²¹O in the p1/2–s1/2–d5/2 shell model with pairing and quadrupole forces

²¹O is modelled as two protons and seven neutrons outside an inert ¹²C core, in the finite basis of the orbits 0p1/2, 1s1/2 and 0d5/2 at ε = 0, 3.1 and 3.9 MeV. They interact only through isovector pairing of time-reversed states, with G = 1 MeV (so that a J = 0 pair in one orbit gains (j + ½)G), and the force −0.4 MeV·(r₁r₂/b²)² P₂(cos θ₁₂) between distinct nucleons, for oscillator orbitals of length b. Bound the ground-state energy E, the lowest of 743 levels.

Bounds are rounded outwards (lower ones down, upper ones up). Gaps come from the printed numbers, and each set of other percentages is rounded to sum to 100%, counting any unlisted rest.

Diagonal elements of the interaction V, in MeV:
p1/2–p1/2, J = 0, 1: −1.00, 0
p1/2–s1/2, J = 0, 1: 0, 0 (T = 0) and 0, 0 (T = 1)
p1/2–d5/2, J = 2, 3: 0, 0 (T = 0) and 0, 0 (T = 1)
s1/2–s1/2, J = 0, 1: −1.00, 0
s1/2–d5/2, J = 2, 3: 0.16, −0.80 (T = 0) and −0.16, 0.80 (T = 1)
d5/2–d5/2, J = 0…5: −4.12, −0.74, −0.11, 0.46, 0.56, −0.40
Between J = 0 pairs in p1/2, s1/2, d5/2, V ≈ [−1.00, −1.00, −1.73; −1.00, −1.00, −3.12; −1.73, −3.12, −4.12].

Average over all determinants of protons (p1/2)², neutrons (p1/2)² (s1/2)² (d5/2)³. Pair counts times means of the unrounded V, isospin 0 then 1, are 3·0 + 3·(−1.000) for p1/2–p1/2, 1·(−1.000) for s1/2–s1/2, 6·0.400 for s1/2–d5/2 and 3·0.024 for d5/2–d5/2, with a mean of 0 for the other 20 pairs. With Σε = 17.9, this centroid gives E ≤ 16.38.

H is the sum over 36 pairs of V + (ε₁ + ε₂)/8, whose lowest eigenvalues, with their (J, T), are at least −5.937 (0⁺, 1), −0.603 (3⁺, 0), −0.477 (1⁺, 0) and −0.195 (0⁺, 1). So E ≥ 36·(−5.937) ≥ −213.74. By Sasaki's bound one pair state holds at most (9 − 1)/2 = 4 pairs, so filling the multiplets gives E ≥ 12·(−5.937) + 24·(−0.603) ≥ −85.72.

Minimizing ⟨H⟩ over two-body density matrices that obey necessary conditions gives a lower bound. Coupled to good angular momentum, the matrix has 30 entries, with ⟨T²⟩ ≥ 35/4. D, Q and G require ⟨O†O⟩ ≥ 0 for O = aa, a†a† and a†a, and T1 and T2 require ⟨O†O + OO†⟩ ≥ 0 for a†a†a† and a†a†a, in blocks labelled by the rank, parity and isospin of O. Where a row's optimum clearly violates a block not yet imposed, one is named. The last row gives up isospin averaging, to fix exactly Z = 2 valence protons.
conditions | blocks, largest size | E ≥ | gap | violated eigenvalue | time
D | 16, 3 | −213.72 | 4138% | G(1⁺, 0): −3.8 | 20 ms
DQ | 32, 3 | −213.54 | 4134% | G(1⁺, 0): −3.5 | 20 ms
DG | 36, 3 | 0.20 | 198% | Q(1⁺, 0): −0.044 | 30 ms
DQG | 52, 3 | 0.25 | 197% | T2(1/2⁻, 1/2): −0.24 | 30 ms
+T1 | 75, 8 | 2.33 | 159% | T2(3/2⁺, 1/2): −0.12 | 60 ms
+T2 | 102, 24 | 5.73 | 96% | – | 0.2 s
+sharp Z | 110, 48 | 7.13 | 70% | – | 1 s
From above, Hartree–Fock (0.1 s) gives 14.95 and diagonalization in the better parity sector (377 states, 30 ms) gives 10.95. So 7.13 ≤ E ≤ 10.95 MeV, with the lower bound from the +sharp Z row, whose own certificate isn't printed. Gaps to that upper bound are shares of 5.43 MeV, the trial state's gain below the centroid.

In the trial state, the DQG certificate's squares make up its gap of 10.70 MeV (G 84%, D 16%, Q under 1%). Of its 20 G blocks, these matter most. Listed, from unrounded values, are the lowest eigenvalue at the DQ optimum, the MeV lost if the block is dropped, its squares' value in the trial state, and the main transitions in its leading square.
block | eigenvalue | loss | value | transitions
(1⁺, 0) | −3.50 | 11 | 1.12 | 99% d5/2→d5/2
(3⁺, 0) | −3.41 | 7.7 | 1.72 | 44% d5/2→s1/2, 36% s1/2→d5/2, 20% d5/2→d5/2
(3⁻, 0) | −2.76 | 1.4 | 0.24 | 82% d5/2→p1/2, 18% p1/2→d5/2
(0⁺, 1) | 1.21 | 1.2 | 3.11 | 48% d5/2→d5/2, 27% s1/2→s1/2, 25% p1/2→p1/2
(2⁻, 0) | −2.76 | 1.1 | 0.17 | 82% d5/2→p1/2, 18% p1/2→d5/2
(2⁺, 0) | −3.41 | 1.0 | 0.13 | 53% d5/2→s1/2, 47% s1/2→d5/2
(1⁻, 0) | −2.83 | 0.90 | 0.14 | 64% s1/2→p1/2, 36% p1/2→s1/2
(5⁺, 0) | −3.31 | 0.61 | 0.59 | 100% d5/2→d5/2

The orbits' occupations (uncertified), and the number of pairs in the fullest J = 0 isotriplet, with I the total spin:
optimum | p1/2 | s1/2 | d5/2 | pairs | ⟨I²⟩
DQ | 1.32 | 2.00 | 5.68 | 36.00 | −365.5
DQG | 2.23 | 1.86 | 4.90 | 3.03 | 0.0
+T1 | 2.79 | 1.57 | 4.63 | 2.68 | 0.0
+T2 | 3.01 | 2.01 | 3.97 | 2.54 | 0.1
Hartree–Fock | 4.00 | 1.57 | 3.43 | 3.00 | 9.0
diagonalization | 3.23 | 1.68 | 4.08 | 2.56 | 8.8
The +T2 optimum is still no state, as an odd number of nucleons has ⟨I²⟩ ≥ 3/4.

The lowest level of each of these spins, with the same H, has these two lower bounds and upper bound:
I | DQG | +T2, proton number fixed exactly | E ≤
1/2 | 0.32 | 7.27 | 11.53
3/2 | 0.63 | 7.87 | 13.54
5/2 | 1.15 | 8.93 | 10.95
7/2 | 1.90 | 10.48 | 15.25
9/2 | 2.92 | 12.56 | 15.90
11/2 | 4.28 | 15.20 | 17.58
13/2 | 6.00 | 18.56 | 21.74
These figures can't order I = 1/2, 3/2 or 7/2 against I = 5/2. Above the I = 5/2 level, I = 9/2 lies at 1.61 to 6.97, I = 11/2 lies at 4.25 to 8.65 and I = 13/2 lies at 7.61 to 12.81 MeV.